Weighted cluster bounds for the Hubbard model with exchange on the square lattice at n = 1

Spin-½ electrons move on an infinite two-dimensional lattice. The bond vectors, in the lattice basis, are (1,0), (0,1). Each site has four bonds.

  H = Σ_bonds [−t T_ij + J S_i·S_j] + Σ_sites (U/2) q_i²,

with T_ij = Σ_σ (c†_iσ c_jσ + h.c.), q_i = n_i − 1 and S_i the spin at i. Here t = 1, J = −1 and U = 5. There is n = 1 electron per site, and e is the ground-state energy per site. How well do clusters of 2 to 8 sites bound e from below?

Bounds are rounded outwards (lower ones down, upper ones up), and levels are rounded down unless marked “about”. Unless stated otherwise, gaps and percentages come from the printed numbers.

Single bonds. Sharing each site's terms equally among its bonds writes H as a sum of two-site operators h.
  2 per cell: h = −T_12 − S_1·S_2 + 0.625(q_1² + q_2²). Its covalent and even ionic singlets form [[0.75, −2], [−2, 1.25]]. With N = 0 to 4 electrons the lowest levels are 1.25, −0.375, 1 − 0.25√65 ≥ −1.0156, −0.375 and 1.25.
The minima add, so e ≥ 2 × (−1.0156) = −2.0312.

Upper bounds come from trial states. Uncorrelated sites, filled at random so as to minimize just the on-site terms, have energy 0. A Hartree–Fock state (local spins up to 0.43, a net spin of 0.42 per site) gives e ≤ −0.5375. Separate strips holding 7/8 of the bonds, in matrix-product states of bond dimension 50, give e ≤ −0.4646. A gap is the distance from a lower bound to −0.5375, relative to the energy 0.5375 gained over the uncorrelated sites.

Anderson's clusters. Averaging a ground state over the lattice's symmetries keeps its energy and gives equivalent terms equal means. So if a cluster operator h has the same total coefficient, for each type of term, as one cell of H, then e = ⟨h⟩, which is at least the lowest level λ of h over all sectors of particle number and Sᶻ. Particle–hole symmetry makes a chemical potential unnecessary. A cluster's means refer to the lowest state of h, or to a mixture if there are several. The table gives the lower bound on e when each total is shared equally, and when the shares are optimized. Sites are named by position, so 10 is the site at (1,0).
row | sites | shape | bonds | largest sector | equal weights | optimized | gap | seconds
(a) | 00 01 10 | path | 2 | 9 | −1.4383 | −1.3610 | 153% | <0.1
(b) | 00 01 10 11 | 4-ring | 4 | 36 | −1.0432 | −1.0432 | 94% | <0.1
(c) | 00 01 02 11 | star | 3 | 36 | −1.2355 | −1.0907 | 103% | <0.1
(d) | 00 01 02 10 11 | 4-ring, one dangling site | 5 | 100 | −1.0186 | −0.9240 | 72% | 0.1
(e) | 01 10 11 12 21 | star | 4 | 100 | −1.1290 | −0.9413 | 75% | <0.1
(f) | 00 01 02 10 11 12 | two 4-rings | 7 | 400 | −0.8785 | −0.8219 | 53% | 0.3
(g) | 01 02 10 11 12 21 | 4-ring, two dangling sites | 6 | 400 | −0.9854 | −0.8520 | 59% | 0.4
(h) | 00 01 02 10 11 12 21 | two 4-rings, one dangling site | 8 | 1225 | −0.8814 | −0.7814 | 45% | 2
(i) | 00 01 02 10 11 12 20 21 | three 4-rings | 10 | 4900 | −0.8267 | −0.7503 | 40% | 12
(j) | 01 02 10 11 12 13 21 22 | two 4-rings, two dangling sites | 9 | 4900 | −0.8929 | −0.7498 | 39% | 5
With equal weights (e), (h) and (j) each lose to some smaller cluster. Optimized, (f) with 6 sites beats every equal-weight row. At equal size, optimized (j) beats (i) despite having fewer bonds.

Number the sites as listed, from 1. Row (a) has bonds 12 13. Its optimized weights round to
  h = −2(T_12 + T_13)/2 − 2(S_1·S_2 + S_1·S_3)/2 + 1.86 q_1² + 0.64(q_2² + q_3²)/2.
With 0, 1, 2, … electrons the lowest levels are about 2.50, −0.20, −1.20, −1.361, −1.20, −0.20, 2.50. The proved minimum gives e ≥ −1.3610.

Row (d) has bonds 12 14 23 25 45. Its optimized weights round to
  h = −1.07(T_12 + T_25)/2 − 0.61(T_14 + T_45)/2 − 0.32 T_23 − 1.07(S_1·S_2 + S_2·S_5)/2 − 0.46(S_1·S_4 + S_4·S_5)/2 − 0.47 S_2·S_3 + 0.95(q_1² + q_5²)/2 + 1.19 q_2² − 0.03 q_3² + 0.39 q_4².
The levels are about 2.50, 0.75, −0.26, −0.63, −0.924, −0.925, −0.924, −0.63, −0.26, 0.75, 2.50. The proved minimum gives e ≥ −0.9254. A separate certificate, not shown, has less rounded coefficients, and its own minimum over all particle numbers gives −0.9240.

Row (f) has bonds 12 14 23 25 36 45 56. Its optimized weights round to
  h = −1.2(T_12 + T_23 + T_45 + T_56)/4 − 0.32(T_14 + T_36)/2 − 0.48 T_25 − 1.33(S_1·S_2 + S_2·S_3 + S_4·S_5 + S_5·S_6)/4 − 0.26(S_1·S_4 + S_3·S_6)/2 − 0.41 S_2·S_5 + 0.87(q_1² + q_3² + q_4² + q_6²)/4 + 1.63(q_2² + q_5²)/2.
The levels are about 2.50, 1.04, 0.11, −0.25, −0.59, −0.76, −0.823, −0.76, −0.59, −0.25, 0.11, 1.04, 2.50. The proved minimum gives e ≥ −0.8229. A separate certificate with less rounded coefficients gives −0.8219.

Row (j) has bonds 12 14 25 34 45 47 56 58 78. In its certificate, h is the sum over rows of the coefficient times the average of the operators.
operators | equal share | mean at equal shares (uncertified) | optimized coefficient, rounded
T_ij, total −2:
  T_12, T_78 | 2/9 | 1.15 | −0.28
  T_14, T_25, T_47, T_58 | 4/9 | 0.92 | −1.01
  T_34, T_56 | 2/9 | 1.15 | −0.25
  T_45 | 1/9 | 0.58 | −0.46
q_i², total 2.5:
  q_1², q_2², q_7², q_8² | 1/2 | 0.33 | 0.88
  q_3², q_6² | 1/4 | 0.22 | 0.01
  q_4², q_5² | 1/4 | 0.42 | 1.61
S_i·S_j, total −2:
  S_1·S_2, S_7·S_8 | 2/9 | −0.19 | −0.26
  S_1·S_4, S_2·S_5, S_4·S_7, S_5·S_8 | 4/9 | −0.10 | −1.04
  S_3·S_4, S_5·S_6 | 2/9 | −0.21 | −0.31
  S_4·S_5 | 1/9 | −0.005 | −0.39
The levels are about 2.50, 1.10, 0.24, −0.11, −0.44, −0.63, −0.716, −0.743, −0.750, −0.743, −0.716, −0.63, −0.44, −0.11, 0.24, 1.10, 2.50. The proved minimum gives e ≥ −0.7504. A separate certificate with less rounded coefficients gives −0.7498. Equal weights let ⟨T_34⟩ exceed ⟨T_45⟩ by 0.57, and the optimum brings both to about 0.88.

Reweighting (j) gains 0.1431, or 40% of its gap at equal weights. By the unrounded bounds of separate runs, reweighting only q_i² gives 28% of that gain, only S_i·S_j gives 17% and only T_ij gives 12%. Reweighting all but q_i² gives 17%, all but S_i·S_j gives 94% and all but T_ij gives 67%.

The gap 0.2123 of (j) splits among the terms of H by the difference of their uncertified means:
term | coefficient per site | mean in the bound | in the best trial state | part of the gap
T_ij | −2 | 0.8837 | 0.2695 | 1.228
q_i² | 2.5 | 0.3297 | 0.1297 | −0.500
S_i·S_j | −2 | −0.0967 | 0.1614 | −0.516

Result: −0.7498 ≤ e ≤ −0.5375, a gap of 39%. The lower bound comes from the separate certificate for row (j).